The order of the low levels of LiHe₂H⁶⁺ (line with spacings R, 3R/2 and R, R = 1.25 bohr)

Two electrons move in the continuum around fixed nuclei: He(1), Li, He(2) and H lie on a line in that order, with spacings R, 3R/2 and R, where R = 1.25. In atomic units Ĥ = h₁ + h₂ + 1/r₁₂, with h = −∇²/2 − 2/r_He(1) − 3/r_Li − 2/r_He(2) − 1/r_H. Energies omit the nuclear repulsion, 2/1.25 + 6/1.25 + 6/1.875 + 3/3.125 + 4/3.125 + 2/4.375 ≈ 12.297. The point group is C∞v, of whose rotations about the z axis only multiples of 45° are used to sort the states. Levels are numbered 1¹Σ⁺, 2¹Σ⁺, … in each sector. How much of their order can be proved?

Bounds are rounded outwards (lower ones down, upper ones up). Gaps come from the printed numbers.

The states of h below −1.89 are counted by the eigenvalues above 1 of its Birman–Schwinger kernel. Expanding that in 1540 Sturmians, with a bound on the rest, shows that eigenvalue number 19 is at most 0.962, so there are only 18: 8×σ + 4×π + δ. Gaussian orbitals |i⟩ approximate those, and 3×π + 4×σ more allow for correlation. Bounds on their residuals prove h ≥ Σ eᵢ|i⟩⟨i| − 1.89(1 − P), where P projects on all 28. These are the main ones used below, with their radius about the centre of charge, their mean inverse distance from each kind of centre (which shows where they sit) and their e:

orbital | √⟨r²⟩ | ⟨1/r_He(1)⟩ | ⟨1/r_Li⟩ | ⟨1/r_He(2)⟩ | ⟨1/r_H⟩ | e
1σ | 0.844 | 0.86 | 2.95 | 0.52 | 0.32 | −7.526
2σ | 1.57 | 1.07 | 0.74 | 1.30 | 0.53 | −5.122
3σ | 1.72 | 1.38 | 0.87 | 1.11 | 0.49 | −4.888
1π | 1.50 | 0.66 | 0.93 | 0.49 | 0.32 | −3.598
4σ | 1.8 | 0.45 | 0.85 | 0.80 | 0.74 | −3.340
5σ | 2.2 | 0.50 | 0.58 | 0.65 | 0.66 | −2.867
2π | 2.0 | 0.49 | 0.55 | 0.67 | 0.46 | −2.797

Without repulsion a configuration has its bare energy, the sum of its e. A state with an electron outside P is only known to lie above −7.526 − 1.89 = −9.416, a ceiling on every bound from these orbitals. Bazley's projection restores part of the repulsion: by Cauchy–Schwarz, 1/r₁₂ is at least the operator that is (Q r₁₂ Q)⁻¹ on a set Q of configurations and 0 elsewhere, so that replacement lowers every level. Here Q holds all 784 products, and the true Ĥ in the same space gives upper bounds (27 s). Each gap is relative to the level's distance below the one-electron ion at −7.521.

level | leading configuration (uncertified) | its bare energy | lower | upper | gap
1¹Σ⁺ | (1σ)² 95% | −7.526 − 7.526 = −15.052 | −13.517 | −13.365 | 2.6%
1³Σ⁺ | 1σ 2σ 84% | −7.526 − 5.122 = −12.648 | −12.058 | −12.045 | 0.29%
2¹Σ⁺ | 1σ 2σ 78% | −7.526 − 5.122 = −12.648 | −12.028 | −12.009 | 0.42%
2³Σ⁺ | 1σ 3σ 84% | −7.526 − 4.888 = −12.414 | −11.715 | −11.687 | 0.67%
3¹Σ⁺ | 1σ 3σ 74% | −7.526 − 4.888 = −12.414 | −11.536 | −11.438 | 2.5%
1³Π | 1σ 1π 96% | −7.526 − 3.598 = −11.124 | −10.381 | −10.357 | 0.85%
1¹Π | 1σ 1π 91% | −7.526 − 3.598 = −11.124 | −10.304 | −10.258 | 1.7%
3³Σ⁺ | 1σ 4σ 92% | −7.526 − 3.340 = −10.866 | −10.292 | −10.272 | 0.73%
4¹Σ⁺ | 1σ 4σ 78% | −7.526 − 3.340 = −10.866 | −10.226 | −10.179 | 1.8%
4³Σ⁺ | 1σ 5σ 89% | −7.526 − 2.867 = −10.393 | −9.910 | −9.887 | 0.97%
5¹Σ⁺ | 1σ 5σ 79% | −7.526 − 2.867 = −10.393 | −9.883 | −9.845 | 1.6%
2³Π | 1σ 2π 96% | −7.526 − 2.797 = −10.323 | −9.817 | −9.791 | 1.1%
2¹Π | 1σ 2π 93% | −7.526 − 2.797 = −10.323 | −9.805 | −9.770 | 1.6%

The same calculation puts every other level at −9.700 or above, so exactly 5·1 + 2·2 + 4·3 + 2·6 = 33 states lie lower, counting each level's spin and spatial degeneracy. The proved order is 1¹Σ⁺ < 1³Σ⁺ < 2¹Σ⁺ < 2³Σ⁺ < 3¹Σ⁺ < 1³Π < {1¹Π, 3³Σ⁺} < 4¹Σ⁺ < 4³Σ⁺ < 5¹Σ⁺ < {2³Π, 2¹Π}, with overlapping enclosures in braces.

Separate Temple–Lehmann bounds with correlated Gaussians narrow 1¹Σ⁺ to [−13.3773102, −13.3772412], 1³Σ⁺ to [−12.04733, −12.04617] and 1³Π to [−10.36228, −10.36046].

Where one configuration makes up at least half of both a triplet and a singlet of the same symmetry, the best of these enclosures test Hund's rule. The means are those of the pure configuration in each spin:

configuration | levels | ⟨r₁₂⟩ | ⟨1/r₁₂⟩ | singlet − triplet | lower level
1σ 2σ | 1³Σ⁺, 2¹Σ⁺ | 1.74, 1.62 | 0.668, 0.785 | [0.01817, 0.03833] | triplet
1σ 3σ | 2³Σ⁺, 3¹Σ⁺ | 1.71, 1.63 | 0.677, 0.865 | [0.151, 0.277] | triplet
1σ 1π | 1³Π, 1¹Π | 1.47, 1.35 | 0.806, 0.968 | [0.05646, 0.10428] | triplet
1σ 4σ | 3³Σ⁺, 4¹Σ⁺ | 1.99, 1.94 | 0.638, 0.796 | [0.046, 0.113] | triplet
1σ 5σ | 4³Σ⁺, 5¹Σ⁺ | 2.33, 2.32 | 0.527, 0.564 | [0.004, 0.065] | triplet
1σ 2π | 2³Π, 2¹Π | 2.15, 2.14 | 0.540, 0.558 | [−0.014, 0.047] | undecided